Rydberg blockade on a triangulated polyhedron with 14 vertices, at detuning Δ = 4

Among 14 atoms, the blockaded pairs are the path 1–2–…–14, 1–3, 1–4, 1–5, 2–5, 2–6, 3–6, 3–9, 4–7, 4–9, 4–10, 5–7, 6–8, 6–9, 7–10, 7–11, 8–11, 8–13, 8–14, 9–13, 10–12, 10–13, 11–14, 12–14. No such pair may be doubly excited. In units of half the Rabi frequency, H = −Σ σˣᵢ − Δk on the allowed configurations, where k counts excited atoms and Δ = 4. Bound the lowest energy E₀.

Bounds, including those on Hψ/ψ, ⟨k⟩ and the cliques' levels, are rounded outwards (lower ones down, upper ones up) unless marked ≈. Widths come from the printed bounds.

Keeping the blockade only inside the cliques {1,2,3}, {4,7,10}, {5,6}, {8,9,13}, {11,12,14} enlarges the space, which can only lower the energy. Each clique is then a superatom whose drive grows as √size, with lowest level −(4 + √(16 + 4×3))/2 > −4.646 and −(4 + √(16 + 4×2))/2 > −4.45, so E₀ ≥ −4×4.646 − 4.45 = −23.034.

Off-diagonal elements are ≤ 0, so E₀ ≥ min Hψ/ψ for any ψ > 0 (Barta). The N(k) configurations with k excitations leave at most F(k) atoms free to be excited. Take ψ = 1.35ᵏ. Then Hψ/ψ (last column) is lowest for an excited set that leaves the most free:
k | N | such a set | its free atoms | F | −k/1.35 − 4k − 1.35F ≥
0 | 1 | {} | {1…14} | 14 | −18.9
1 | 14 | {1} | {6…14} | 9 | −16.9
2 | 55 | {3,5} | {8,10…14} | 6 | −17.59
3 | 62 | {1,7,9} | {12,14} | 2 | −16.93
4 | 13 | {1,6,10,14} | {} | 0 | −18.97
So this ψ gives E₀ ≥ −18.97. From above, ψ = 4.2ᵏ weights the rows by N×17.64ᵏ, mostly k = 2 (1.06%), k = 3 (21.05%) and k = 4 (77.87%). The unrounded weights give ⟨k⟩ ≥ 3.767, so E₀ ≤ −(4 + 2/4.2)⟨k⟩ ≤ −16.86.

Now let ψ be any function of k. Barta gives E₀ ≥ −18.03 if every ratio r(k) = ψ(k+1)/ψ(k) has F(k)r(k) ≤ 18.03 − 4k − k/r(k−1). Rounding each down:
  r(0) = 18.03/14 → 1.287
  r(1) = (18.03 − 4 − 1/1.287)/9 → 1.472
  r(2) = (18.03 − 8 − 2/1.472)/6 → 1.445
  r(3) = (18.03 − 12 − 3/1.445)/2 → 1.976
and finally 18.03 − 16 − 4/1.976 ≈ 0.0057 ≥ 0. This is a tridiagonal eigenproblem with squared off-diagonals (k+1)F(k) = 14, 18, 18, 8. Rayleigh's upper bound replaces F(k) by its mean (k+1)N(k+1)/N(k), giving 14, 2²×55/14 ≈ 15.7, 3²×62/55 ≈ 10.1, 4²×13/62 ≈ 3.35.

Barta's and Rayleigh's bounds, each optimized separately, with parameters counted after symmetry and widths relative to the 1.378 that driving provably gains below −16:
  ψ(k), from the two tridiagonal eigenvalues (4 parameters): [−18.0259, −16.9313], 79%
  a factor per excited atom (4 parameters): [−18.9545, −17.3767], 114%
  × a function of k (7 parameters): [−17.9237, −17.3768], 40%
  × a factor per free atom (11 parameters): [−17.4481, −17.3774], 5.1%
  × second-neighbour pair factors (19 parameters): [−17.3930, −17.3778], 1.1%
  eigenvector (all 145 configurations): [−17.3781, −17.3780]

With 19 parameters, the ψ found by minimizing ⟨H⟩ has min Hψ/ψ ≈ −21.92, while Barta's best ψ has ⟨H⟩ ≈ −17.34.

Eigenvectors also give E₀ ≥ −16.4564 at Δ = 3.75 and −18.3076 at 4.25. By concavity in Δ, the ground state's ⟨k⟩ lies between 4(17.378 − 16.4564) = 3.6864 and 4(18.3076 − 17.378) = 3.7184. So a measurement finds one of the 13 maximum independent sets with probability ≥ ⟨k⟩ − 3 ≥ 0.6864 (numerically 0.74).